The mixture A₅B₄C₂ in a one-dimensional trap, with contact forces

Five bosons A of mass 1, four bosons B of mass 1 and two bosons C of mass 2 move in ℝ, each with p²/2m + ½mx² (ħ = ω = 1). A pair at distance r has V = 0 for AA, V = −0.3δ(r) for AB, V = 0.4δ(r) for AC, V = −0.2δ(r) for BB, V = −0.1δ(r) for BC and V = 0.2δ(r) for CC. E is the ground-state energy.

Bounds, including those on the pairs' levels, are rounded outwards (lower ones down, upper ones up). The gap and percentages come from the printed numbers.

The total mass is 5 + 4 + 4 = 13. Post's identity makes H − 1/2 a sum of pair terms ½wp² + ½kr² + V, with k = mm′/13 and w = (m + m′)²/(13mm′). For gδ(r) the lowest level is η√(wk), where 2Γ(¾ − η/2)/Γ(¼ − η/2) = −γ and γ = g/(w³k)^¼.
pair | number | k | w | √(wk) | γ | η | level ≥
AA | 10 | 1/13 | 4/13 | 0.1538 | 0 | 0.5000 | 0.0769
AB | 20 | 1/13 | 4/13 | 0.1538 | −1.3789 | −0.8462 | −0.1302
AC | 10 | 2/13 | 9/26 | 0.2308 | 1.415 | 0.9876 | 0.2279
BB | 6 | 1/13 | 4/13 | 0.1538 | −0.91924 | −0.2499 | −0.0385
BC | 8 | 2/13 | 9/26 | 0.2308 | −0.3538 | 0.2702 | 0.0623
CC | 1 | 4/13 | 4/13 | 0.3077 | 0.6500 | 0.7877 | 0.2423
So E ≥ 0.5 + 10 × 0.0769 − 20 × 0.1302 + 10 × 0.2279 − 6 × 0.0385 + 8 × 0.0623 + 0.2423 = 1.4537.

The internal kinetic energy of A₅, B₄ and C₂ can be reshared, since any normalized mix of pᵢ − P/N, pⱼ − P′/N′ and two species' relative momentum is conjugate to r, with P and P′ their total momenta. A share s from N bosons of total mass M gives like pairs w = 4s/M, and n unlike pairs √w = Σ√(s(N − 1)²/Mn) + √((M + M′)²/13MM′n). A gives 0.12 (was 5/13) to AA, 0.72 (was 4/13) to AB and 0.16 (was 4/13) to AC; B gives 0.53 (was 5/13) to AB, 0.34 (was 4/13) to BB and 0.13 (was 4/13) to BC; C gives 0.39 (was 5/13) to AC, 0.42 (was 4/13) to BC and 0.19 (was 4/13) to CC (0.10 s to optimize).
pair | w, rounded down | √(wk) | γ | η | level ≥
AA | 0.12 × 4/5 ≥ 0.096000 | 0.08593 | 0 | 0.5000 | 0.0429
AB | [√(0.72 × 4/25) + √(0.53 × 9/80) + √(81/5200)]² ≥ 0.50183 | 0.1965 | −0.9554 | −0.2907 | −0.0572
AC | [√(0.16 × 8/25) + √(0.39 × 1/40) + √(81/2600)]² ≥ 0.25152 | 0.1967 | 1.7983 | 1.0546 | 0.2074
BB | 0.34 × 1 ≥ 0.34000 | 0.1617 | −0.8529 | −0.1775 | −0.0288
BC | [√(0.13 × 9/32) + √(0.42 × 1/32) + √(1/26)]² ≥ 0.25189 | 0.1969 | −0.44908 | 0.1970 | 0.0387
CC | 0.19 × 1 ≥ 0.19000 | 0.24179 | 0.93312 | 0.87470 | 0.2114
Now E ≥ 0.5 + 10 × 0.0429 − 20 × 0.0572 + 10 × 0.2074 − 6 × 0.0288 + 8 × 0.0387 + 0.2114 = 2.2072.

From above take exp(−½Σar²), with a = 0.093 for AA, 0.16 for AB, 0.05 for AC, 0.14 for BB, 0.17 for BC and 0.25 for CC. A pair has ⟨r²⟩ = (1/2)R and ⟨δ⟩ = 1/√(πR), where R is its resistance in a network of conductances a. Modes within A have stiffness 5 × 0.093 + 4 × 0.16 + 2 × 0.05 = 1.205, within B have stiffness 5 × 0.16 + 4 × 0.14 + 2 × 0.17 = 1.7 and within C have stiffness 5 × 0.05 + 4 × 0.17 + 2 × 0.25 = 1.43. Energies are rounded up.
pair | R | (1/4)a(1/m + 1/m′) | (1/4)kR | ⟨V⟩ | all such pairs
AA | 2/1.205 ≈ 1.660 | 0.0465 | 0.0320 | 0 | 0.7850
AB | (4/5)/1.205 + (3/4)/1.7 + 1/3.566 ≈ 1.386 | 0.0800 | 0.0267 | −0.1437 | −0.7400
AC | (4/5)/1.205 + (1/2)/1.43 + 1/1.454 ≈ 1.701 | 0.0188 | 0.0655 | 0.1731 | 2.5740
BB | 2/1.7 ≈ 1.176 | 0.0700 | 0.0227 | −0.1040 | −0.0678
BC | (3/4)/1.7 + (1/2)/1.43 + 1/1.792 ≈ 1.349 | 0.0638 | 0.0519 | −0.0485 | 0.5376
CC | 2/1.43 ≈ 1.3986 | 0.0625 | 0.1076 | 0.0955 | 0.2656
With the centre of mass, E ≤ 3.8544.

So 2.2072 ≤ E ≤ 3.8544. The gap 1.6472 is 29% of the trial state's Σ|⟨V⟩| = 5.71, and resharing closed 31% of Post's. Gaussians of the unrounded widths overshoot the reshared levels by totals of 0.0356 for AA, 0.6150 for AB, 0.6816 for AC, 0.1185 for BB, 0.0911 for BC and 0.0257 for CC, leaving 0.0797 for the trial state's extra kinetic energy and rounding. Attraction wins, as E is below the free 5.5.

Changing only AB gives:
V for AB | A's share to AB | Post | reshared | upper
0.3δ(r) | 0.35 | 7.073 | 7.164 | 8.595
−0.15δ(r) | 0.53 | 4.017 | 4.163 | 5.202
−0.6δ(r) | 0.907 | −7.545 | −2.913 | 0.598